A dilute three-dimensional Bose gas with a hard core and one repulsive step

Spinless bosons fill space, with ħ = mass = 1 and a pair potential v(r) that is infinite for r < 0.8, 100 up to r = 1 and 0 beyond. We bound the ground-state energy per particle, e, in the thermodynamic limit, at the densities n = 0.00001, n = 10⁻⁸, n = 10⁻¹⁰ and n = 5×10⁻¹⁷.

Bounds on e are rounded outwards (lower ones down, upper ones up), and the gaps between them come from the printed numbers. Each k² is rounded down.

Solve ∇²f = vf outwards, with sinh(κr)/r and cosh(κr)/r, κ = √v: κ = 10 gives f′/f = 9.373 at r = 1. Matching 1 − a/r gives the scattering length a = 9.373/10.373 = 0.9036. Energies marked * are in units of the dilute limit, 2πna.

Dyson's lemma. If −∇²f + vf = k²f has f > 0 and f′ ≥ 0 up to R, then integrating along rays in the other particles' Voronoi cells gives H ≥ k²X/2, where X counts the particles with a neighbour within R. The others form a packing, so their share is at most √2/(nR³) (Hales), and e ≥ k²(1 − share)/2.

From above, take such an f with f′(b) just above 0, scaled to 1 from b on. Its product over pairs has e = (n/2)∫g(v − ½∇²ln f) (Jackson–Feenberg). The bracket is nonnegative, and as f ≤ 1 the pair distribution obeys g ≤ f²/(1 − h)², with h = n∫(1 − f²). So e ≤ e₂/(1 − h)², where e₂ = (n/2)∫(f′² + vf²).

Quantity | n = 0.00001 | n = 10⁻⁸ | n = 10⁻¹⁰ | n = 5×10⁻¹⁷
na³ | 7.38×10⁻⁶ | 7.38×10⁻⁹ | 7.38×10⁻¹¹ | 3.69×10⁻¹⁷
R | 66 | 640 | 3200 | 410000
k² | 0.00000966 | 1.03×10⁻⁸ | 8.27×10⁻¹¹ | 3.93×10⁻¹⁷
packed share | 0.492 | 0.5395 | 0.432 | 0.410
e* ≥ | 0.0432 | 0.0417 | 0.0413 | 0.0408
b | 20 | 200 | 1000 | 150000
h | 0.00930 | 0.000912 | 0.000227 | 2.56×10⁻⁶
e₂* | 1.0568 | 1.0054 | 1.0011 | 1.0000
e* ≤ | 1.0768 | 1.0073 | 1.0016 | 1.0001

Cells (Lieb–Yngvason). In Neumann cells of side ℓ, keep a share η of the kinetic energy, with gap Δ = ηπ²/(2ℓ²), and turn the rest into UX, with U = (1 − η)k²/2. In the constant state |0⟩ of p particles, let q be the chance that a pair is within R, and q₀ ≤ 1 its value without walls. Then ⟨X⟩ ≥ x = p(q/q₀)(1 − (1 − q₀)^(p−1)), and counting pairs gives ⟨X²⟩/⟨X⟩ ≤ w = min(p, p(p − 1)q[2 + (p − 2)(4q₀ + (p − 3)q)]/x). Since X ≥ X|0⟩⟨0|X/⟨X⟩, the cell's energy Eₚ is at least the smaller root of E² − (Δ + Uw)E + ΔUx, and E₁ = 0. If Eₚ ≥ μp − c up to a p at which Eₚ ≥ μp, superadditivity extends that to all p, and e ≥ μ − c/(nℓ³). The tables show a few p, and their x, w and Eₚ* use unrounded inputs.

n = 0.00001: ℓ = 64, R = 23, k² = 0.000239 and η = 0.39 give Δ* = 8.28, U* = 1.28 and q = 0.1250. Take μ* = 0.3347.
p | 2 | 5 | 8
x | 0.2501 | 1.862 | 4.013
w | 2.000 | 5.000 | 8.000
Eₚ* | 0.2509 | 1.499 | 2.689
Eₚ* − μ*p | −0.4185 | −0.1745 | 0.0114
The worst of all p ≤ 8 is p = 2, so e* ≥ 0.3347 − 0.4185/2.62144, which certifies 0.175.

n = 10⁻⁸: ℓ = 790, R = 170, k² = 5.57×10⁻⁷ and η = 0.25 give Δ* = 34.8, U* = 3.68 and q = 0.03236. Take μ* = 0.6587.
p | 2 | 4 | 9 | 13
x | 0.06471 | 0.3723 | 2.016 | 4.036
w | 2.000 | 2.502 | 5.231 | 9.250
Eₚ* | 0.1975 | 1.111 | 5.296 | 8.578
Eₚ* − μ*p | −1.1199 | −1.5238 | −0.6323 | 0.0149
The worst of all p ≤ 13 is p = 4, so e* ≥ 0.6587 − 1.5238/4.93039, which certifies 0.349.

n = 10⁻¹⁰: ℓ = 4400, R = 700, k² = 7.92×10⁻⁹ and η = 0.17 give Δ* = 76.3, U* = 5.79 and q = 0.01401. Take μ* = 0.9723.
p | 2 | 4 | 8 | 16 | 24
x | 0.02802 | 0.1653 | 0.7459 | 2.993 | 6.454
w | 2.000 | 2.200 | 2.971 | 6.172 | 11.93
Eₚ* | 0.1411 | 0.8277 | 3.668 | 13.40 | 23.37
Eₚ* − μ*p | −1.8035 | −3.0615 | −4.1104 | −2.1568 | 0.0348
The worst of all p ≤ 24 is p = 8, so e* ≥ 0.9723 − 4.1104/8.5184, which certifies 0.489.

n = 5×10⁻¹⁷: ℓ = 10⁶, R = 61000, k² = 1.19×10⁻¹⁴ and η = 0.053 give Δ* = 921, U* = 19.8 and q = 0.0008869. Take μ* = 1.606.
p | 2 | 25 | 50 | 126 | 201
x | 0.001774 | 0.5263 | 2.124 | 13.18 | 32.48
w | 2.000 | 2.564 | 4.280 | 16.96 | 41.38
Eₚ* | 0.03375 | 10.00 | 40.21 | 235.7 | 464.8
Eₚ* − μ*p | −3.17825 | −30.15 | −40.09 | 33.344 | 141.994
The worst of all p ≤ 201 is p = 50, so e* ≥ 1.606 − 40.09/50, which certifies 0.804.

Result | n = 0.00001 | n = 10⁻⁸ | n = 10⁻¹⁰ | n = 5×10⁻¹⁷
e* ≥, cells reoptimized for Temple's Ux(Δ − Uw)/(Δ − Ux) | 0.154 | 0.311 | 0.468 | 0.802
best gap/upper bound | 84% | 65% | 51% | 20%